Three-index conditions on a few orbitals: singlet TiC, (8e, 10o)

The bond length is set to 1.63 Å. H is the Coulomb Hamiltonian of 8 electrons in the 10 natural orbitals of a ¹A₁ CASSCF/cc-pVTZ solution, with 10 inner orbitals (6 a₁, 2 b₁, 2 b₂) kept full. This finite model is defined by its integrals in double precision, and its lower bounds say nothing about the continuum.

Orbitals (C2v labels; main atomic weights; outer means beyond the valence shells):
1 (a₁): σ; C 2s 77%, Ti 3d 16%
2 (b₁), 3 (b₂): π; C 2p 52%, Ti 3d 46%
4 (a₁): σ; Ti 3d 48%, C 2p 34%
5 (a₁): σ*; C 2p 63%, Ti 3d 31%
6 (b₁), 7 (b₂): π*; Ti 3d 51%, C 2p 47%
8 (a₁): partly outer σ
9 (a₁), 10 (a₂): outer C dδ

The determinant Φ with occupations |2222000000⟩ lies at −886.0119 hartree. E is H's lowest singlet eigenvalue, in millihartree (mEh) from there, and −E will be called the correlation energy. On which orbitals must T1 and T2′ be imposed to mend the DQG lower bound?

Energy bounds are rounded outwards (lower ones down, upper ones up). The gaps and percentages that follow come from the printed numbers.

⟨H⟩ is linear in the one- and two-electron density matrices (the moments), so its minimum under conditions that every state obeys is a lower bound, here certified in interval arithmetic. The minimizing moments are called the optimum. With annihilators a, occupations n = a†a and their total N, ⟨B†B⟩ ≥ 0 for any linear combination B of monomials aa (D), a†a† (Q) or a†a (G). For aaa (T1) or a†aa (T2), the three-electron terms cancel in ⟨B†B + BB†⟩ ≥ 0. T2′ is ⟨B†B + CC†⟩ ≥ 0, where C is of type a†aa and B adds single annihilators to it. The moments are spin-invariant, and obey the sum rules ⟨X(N − 8)⟩ = ⟨XS_z⟩ = 0 for X = 1 or a†a.

Full CI (3,588 ¹A₁ functions) gives a state Ψ with the leading weights |2222000000⟩ 0.857, |2112011000⟩ 0.018, |2121110000⟩ 0.017, |2211101000⟩ 0.017, |2220200000⟩ 0.016, |2022020000⟩ 0.014 and occupations 1.967, 1.906, 1.906, 1.905, 0.095, 0.091, 0.091, 0.024, 0.008, 0.008. Ψ proves E ≤ −221.75 and is numerically exact, so a lower bound's gap to that is its own slack. DQG gives E ≥ −254.2 in 0.5 s, a gap of 32.45 mEh, or 15% of the correlation energy.

Restricted to k orbitals, T1 and T2′ are matrices with one row for each operator, or k(2k² − k + 1) spin-adapted rows. The DQG optimum, with (uncertified) occupations 1.954, 1.882, 1.882, 1.884, 0.112, 0.111, 0.111, 0.036, 0.014, 0.014, violates them by over 10⁻⁵ on 3 of the 45 pairs, 64 of the 120 triples and 194 of the 210 quadruples of orbitals. An eigenvalue is the least value of a condition's mean square over B with coefficients of norm 1. Each line below adds the conditions on one of the most violated sets to DQG, or on all sets of a size at once, as separate matrices.
orbitals | rows | lowest eigenvalue | E ≥ | DQG gap closed
{1,5} | 14 | −0.0019 | −254.2 | 0%
{1,9} | 14 | −0.00043 | −254.2 | 0%
{2,5,7} | 48 | −0.0049 | −254.2 | 0%
{3,5,6} | 48 | −0.0049 | −254.2 | 0%
{1,4,5} | 48 | −0.0045 | −254.0 | 0.6%
{1,4,5,8} | 116 | −0.014 | −251.0 | 9.9%
{1,2,3,5} | 116 | −0.0078 | −253.9 | 0.9%
{2,5,7,8} | 116 | −0.0068 | −254.1 | 0.3%
{3,5,6,8} | 116 | −0.0068 | −254.1 | 0.3%
all pairs | 630 | – | −254.2 | 0%
all triples | 5760 | – | −253.6 | 1.8%

Now grow the best of those quadruples, 1, 4 [σ], 5 [σ*] and 8 [partly outer σ], by adding each time the orbital that exposes the lowest eigenvalue. The DQG optimum violates T1 on the set. Take B₁ = a₈↑a₄↑a₁↓, B₂ = a₅↑a₄↓a₄↑ and B₃ = a₅↑a₄↑a₁↓ (braces are anticommutators).
rounded mean of | Ψ | DQG
{B₁†, B₁} = n₁↓n₄↑n₈↑ + (1−n₁↓)(1−n₄↑)(1−n₈↑) = 1 − n₁↓ − n₄↑ − n₈↑ + n₁↓n₄↑ + n₁↓n₈↑ + n₄↑n₈↑ | 0.0095 | 0.0109
{B₂†, B₂} = n₄↑n₄↓n₅↑ + (1−n₄↑)(1−n₄↓)(1−n₅↑) | 0.0053 | 0.0037
{B₃†, B₃} = n₁↓n₄↑n₅↑ + (1−n₁↓)(1−n₄↑)(1−n₅↑) | 0.0049 | 0.0006
{B₁†, B₂} = −[n₄↑ + (1−n₄↑)]a†₁↓a†₈↑a₅↑a₄↓ = −a†₁↓a†₈↑a₅↑a₄↓ | 0.0032 | 0.0059
{B₁†, B₃} = [n₁↓n₄↑ − (1−n₁↓)(1−n₄↑)]a†₈↑a₅↑ = −(1 − n₁↓ − n₄↑)a†₈↑a₅↑ | 0.0001 | 0.0031
{B₂†, B₃} = −[n₄↑n₅↑ − (1−n₄↑)(1−n₅↑)]a†₄↓a₁↓ = (1 − n₄↑ − n₅↑)a†₄↓a₁↓ | −0.0011 | −0.0017
For B = B₁ − B₂ − B₃, the last column gives ⟨B†B + BB†⟩ = 0.0109 + 0.0037 + 0.0006 − 2×0.0059 − 2×0.0031 − 2×0.0017 = −0.0062, against 0.0109 in Ψ.
The DQG optimum violates T2′ on the set. Take B₁ = a†₈↓a₅↓a₁↑ and B₂ = a†₁↓a₄↓a₁↑.
rounded mean of | Ψ | DQG
{B₁†, B₁} = n₁↑n₅↓(1−n₈↓) + (1−n₁↑)(1−n₅↓)n₈↓ = n₈↓ + n₁↑n₅↓ − n₁↑n₈↓ − n₅↓n₈↓ | 0.0442 | 0.0450
{B₂†, B₂} = n₁↑(1−n₁↓)n₄↓ + (1−n₁↑)n₁↓(1−n₄↓) | 0.0142 | 0.0054
{B₁†, B₂} = [n₁↑ + (1−n₁↑)]a†₁↓a†₅↓a₈↓a₄↓ = a†₁↓a†₅↓a₈↓a₄↓ | −0.0159 | −0.0187
In the last column the cross term's size exceeds the Cauchy–Schwarz limit √(0.0450×0.0054) = 0.0156. For B = B₁ + 2B₂, ⟨B†B + BB†⟩ = 0.0450 + 4×0.0054 − 4×0.0187 = −0.0082, against 0.0374 in Ψ. With 116 rows on {1,4,5,8} (0.4 s), E ≥ −251.0: 9.9% of the DQG gap is closed.

Adding orbital 2, 3, 6, 7, 9 or 10 would expose an eigenvalue of −0.0054, −0.0054, −0.0036, −0.0036, −0.0035 or −0.0035, so 2 [π] is next. With 230 rows on {1,2,4,5,8} (0.5 s), E ≥ −250.5: 11% of the DQG gap is closed.

Adding orbital 3, 6, 7, 9 or 10 would expose an eigenvalue of −0.0081, −0.013, −0.0066, −0.0035 or −0.0031, so 6 [π*] is next. The previous optimum violates T1 on the enlarged set. Take B₁ = a₆↑a₅↑a₄↓ and B₂ = a₆↓a₆↑a₂↑.
rounded mean of | Ψ | optimum
{B₁†, B₁} = n₄↓n₅↑n₆↑ + (1−n₄↓)(1−n₅↑)(1−n₆↑) = 1 − n₄↓ − n₅↑ − n₆↑ + n₄↓n₅↑ + n₄↓n₆↑ + n₅↑n₆↑ | 0.0194 | 0.0163
{B₂†, B₂} = n₂↑n₆↑n₆↓ + (1−n₂↑)(1−n₆↑)(1−n₆↓) | 0.0055 | 0.0006
{B₁†, B₂} = −[n₆↑ + (1−n₆↑)]a†₄↓a†₅↑a₆↓a₂↑ = −a†₄↓a†₅↑a₆↓a₂↑ | −0.0019 | −0.0062
In the last column the cross term's size exceeds the Cauchy–Schwarz limit √(0.0163×0.0006) = 0.0031. For B = B₁ + 2B₂, ⟨B†B + BB†⟩ = 0.0163 + 4×0.0006 − 4×0.0062 = −0.0061, against 0.0338 in Ψ.
The previous optimum violates T2′ on the enlarged set. Take B₁ = a†₆↓a₅↑a₂↓, B₂ = a†₄↓a₂↓a₂↑, B₃ = a†₅↓a₅↑a₄↓ and B₄ = a†₅↓a₆↓a₂↑, with {B₁†, B₄} = {B₂†, B₃} = 0.
rounded mean of | Ψ | optimum
{B₁†, B₁} = n₂↓n₅↑(1−n₆↓) + (1−n₂↓)(1−n₅↑)n₆↓ = n₆↓ + n₂↓n₅↑ − n₂↓n₆↓ − n₅↑n₆↓ | 0.0657 | 0.0741
{B₂†, B₂} = n₂↑n₂↓(1−n₄↓) + (1−n₂↑)(1−n₂↓)n₄↓ | 0.0510 | 0.0566
{B₃†, B₃} = n₄↓n₅↑(1−n₅↓) + (1−n₄↓)(1−n₅↑)n₅↓ | 0.0415 | 0.0429
{B₄†, B₄} = n₂↑(1−n₅↓)n₆↓ + (1−n₂↑)n₅↓(1−n₆↓) | 0.0274 | 0.0309
{B₁†, B₂} = −[n₂↓ + (1−n₂↓)]a†₄↓a†₅↑a₆↓a₂↑ = −a†₄↓a†₅↑a₆↓a₂↑ | −0.0019 | −0.0062
{B₁†, B₃} = −[n₅↑ + (1−n₅↑)]a†₂↓a†₅↓a₆↓a₄↓ = −a†₂↓a†₅↓a₆↓a₄↓ | 0.0311 | 0.0404
{B₂†, B₄} = [n₂↑ + (1−n₂↑)]a†₂↓a†₅↓a₆↓a₄↓ = a†₂↓a†₅↓a₆↓a₄↓ | −0.0311 | −0.0404
{B₃†, B₄} = [(1−n₅↓) + n₅↓]a†₄↓a†₅↑a₆↓a₂↑ = a†₄↓a†₅↑a₆↓a₂↑ | 0.0019 | 0.0062
For B = 2B₁ + 5B₂ − 3B₃ + 7B₄, the last column gives ⟨B†B + BB†⟩ = 4×0.0741 + 25×0.0566 + 9×0.0429 + 49×0.0309 − 20×0.0062 − 12×0.0404 − 70×0.0404 − 42×0.0062 = −0.0856, against 0.5859 in Ψ. With 402 rows on {1,2,4,5,6,8} (0.7 s), E ≥ −248.6: 17% of the DQG gap is closed.

Adding orbital 3, 7, 9 or 10 would expose an eigenvalue of −0.0089, −0.0095, −0.0058 or −0.0049, so 7 [π*] is next. The previous optimum violates T2′ on the enlarged set. Take B₁ = a†₇↓a₇↑a₆↑, B₂ = a†₅↓a₆↑a₅↑, B₃ = a†₂↓a₆↑a₂↑ and B₄ = a†₈↓a₈↑a₆↑.
rounded mean of | Ψ | optimum
{B₁†, B₁} = n₆↑n₇↑(1−n₇↓) + (1−n₆↑)(1−n₇↑)n₇↓ = n₇↓ + n₆↑n₇↑ − n₆↑n₇↓ − n₇↑n₇↓ | 0.0192 | 0.0204
{B₂†, B₂} = n₅↑(1−n₅↓)n₆↑ + (1−n₅↑)n₅↓(1−n₆↑) | 0.0191 | 0.0171
{B₃†, B₃} = n₂↑(1−n₂↓)n₆↑ + (1−n₂↑)n₂↓(1−n₆↑) | 0.0071 | 0.0089
{B₄†, B₄} = n₆↑n₈↑(1−n₈↓) + (1−n₆↑)(1−n₈↑)n₈↓ | 0.0076 | 0.0081
{B₁†, B₂} = −[n₆↑ + (1−n₆↑)]a†₅↓a†₇↑a₇↓a₅↑ = −a†₅↓a†₇↑a₇↓a₅↑ | 0.0045 | 0.0109
{B₁†, B₃} = −[n₆↑ + (1−n₆↑)]a†₂↓a†₇↑a₇↓a₂↑ = −a†₂↓a†₇↑a₇↓a₂↑ | −0.0033 | −0.0074
{B₁†, B₄} = [n₆↑ + (1−n₆↑)]a†₇↑a†₈↓a₈↑a₇↓ = a†₇↑a†₈↓a₈↑a₇↓ | −0.0010 | −0.0031
{B₂†, B₃} = [n₆↑ + (1−n₆↑)]a†₂↓a†₅↑a₅↓a₂↑ = a†₂↓a†₅↑a₅↓a₂↑ | 0.0028 | 0.0050
{B₂†, B₄} = −[n₆↑ + (1−n₆↑)]a†₅↑a†₈↓a₈↑a₅↓ = −a†₅↑a†₈↓a₈↑a₅↓ | 0.0030 | 0.0041
{B₃†, B₄} = −[n₆↑ + (1−n₆↑)]a†₂↑a†₈↓a₈↑a₂↓ = −a†₂↑a†₈↓a₈↑a₂↓ | −0.0005 | −0.0010
For B = B₁ − B₂ + B₃ + B₄, the last column gives ⟨B†B + BB†⟩ = 0.0204 + 0.0171 + 0.0089 + 0.0081 − 2×0.0109 − 2×0.0074 − 2×0.0031 − 2×0.0050 − 2×0.0041 − 2×0.0010 = −0.0085, against 0.0228 in Ψ. With 644 rows on {1,2,4,5,6,7,8} (1 s), E ≥ −246.9: 22% of the DQG gap is closed.

Adding orbital 3, 9 or 10 would expose an eigenvalue of −0.019, −0.0066 or −0.0049, so 3 [π] is next. The previous optimum violates T1 on the enlarged set. Take B₁ = a₅↓a₄↑a₃↑ and B₂ = a₇↑a₃↓a₃↑.
rounded mean of | Ψ | optimum
{B₁†, B₁} = n₃↑n₄↑n₅↓ + (1−n₃↑)(1−n₄↑)(1−n₅↓) = 1 − n₃↑ − n₄↑ − n₅↓ + n₃↑n₄↑ + n₃↑n₅↓ + n₄↑n₅↓ | 0.0194 | 0.0234
{B₂†, B₂} = n₃↑n₃↓n₇↑ + (1−n₃↑)(1−n₃↓)(1−n₇↑) | 0.0046 | 0.0001
{B₁†, B₂} = [n₃↑ + (1−n₃↑)]a†₄↑a†₅↓a₇↑a₃↓ = a†₄↑a†₅↓a₇↑a₃↓ | −0.0019 | −0.0088
In the last column the cross term's size exceeds the Cauchy–Schwarz limit √(0.0234×0.0001) = 0.0015. For B = B₁ + 2B₂, ⟨B†B + BB†⟩ = 0.0234 + 4×0.0001 − 4×0.0088 = −0.0114, against 0.0302 in Ψ.
The previous optimum violates T2′ on the enlarged set. Take B₁ = a†₇↓a₇↑a₅↑ and B₂ = a†₄↓a₇↑a₃↑.
rounded mean of | Ψ | optimum
{B₁†, B₁} = n₅↑n₇↑(1−n₇↓) + (1−n₅↑)(1−n₇↑)n₇↓ = n₇↓ + n₅↑n₇↑ − n₅↑n₇↓ − n₇↑n₇↓ | 0.0197 | 0.0215
{B₂†, B₂} = n₃↑(1−n₄↓)n₇↑ + (1−n₃↑)n₄↓(1−n₇↑) | 0.0060 | 0.0021
{B₁†, B₂} = [n₇↑ + (1−n₇↑)]a†₄↓a†₅↑a₇↓a₃↑ = a†₄↓a†₅↑a₇↓a₃↑ | −0.0019 | −0.0088
In the last column the cross term's size exceeds the Cauchy–Schwarz limit √(0.0215×0.0021) = 0.0067. For B = B₁ + 2B₂, ⟨B†B + BB†⟩ = 0.0215 + 4×0.0021 − 4×0.0088 = −0.0053, against 0.0361 in Ψ. With 968 rows on {1,2,3,4,5,6,7,8} (1.9 s), E ≥ −236.87: 53% of the DQG gap is closed.

Adding orbital 9 or 10 would expose an eigenvalue of −0.0050 or −0.0050, so 9 [outer C dδ] is next. With 1,386 rows on {1,2,3,4,5,6,7,8,9} (4.9 s), E ≥ −233.61: 63% of the DQG gap is closed.

Orbital 10 [outer C dδ] comes last. With 1,910 rows on {1,2,3,4,5,6,7,8,9,10} (9.3 s), E ≥ −224.39: 92% of the DQG gap is closed, and 2.64 mEh (1.2% of the correlation energy) is left.

So 8 of the 10 orbitals, with 51% of the rows, bring 58% of what all 10 gain.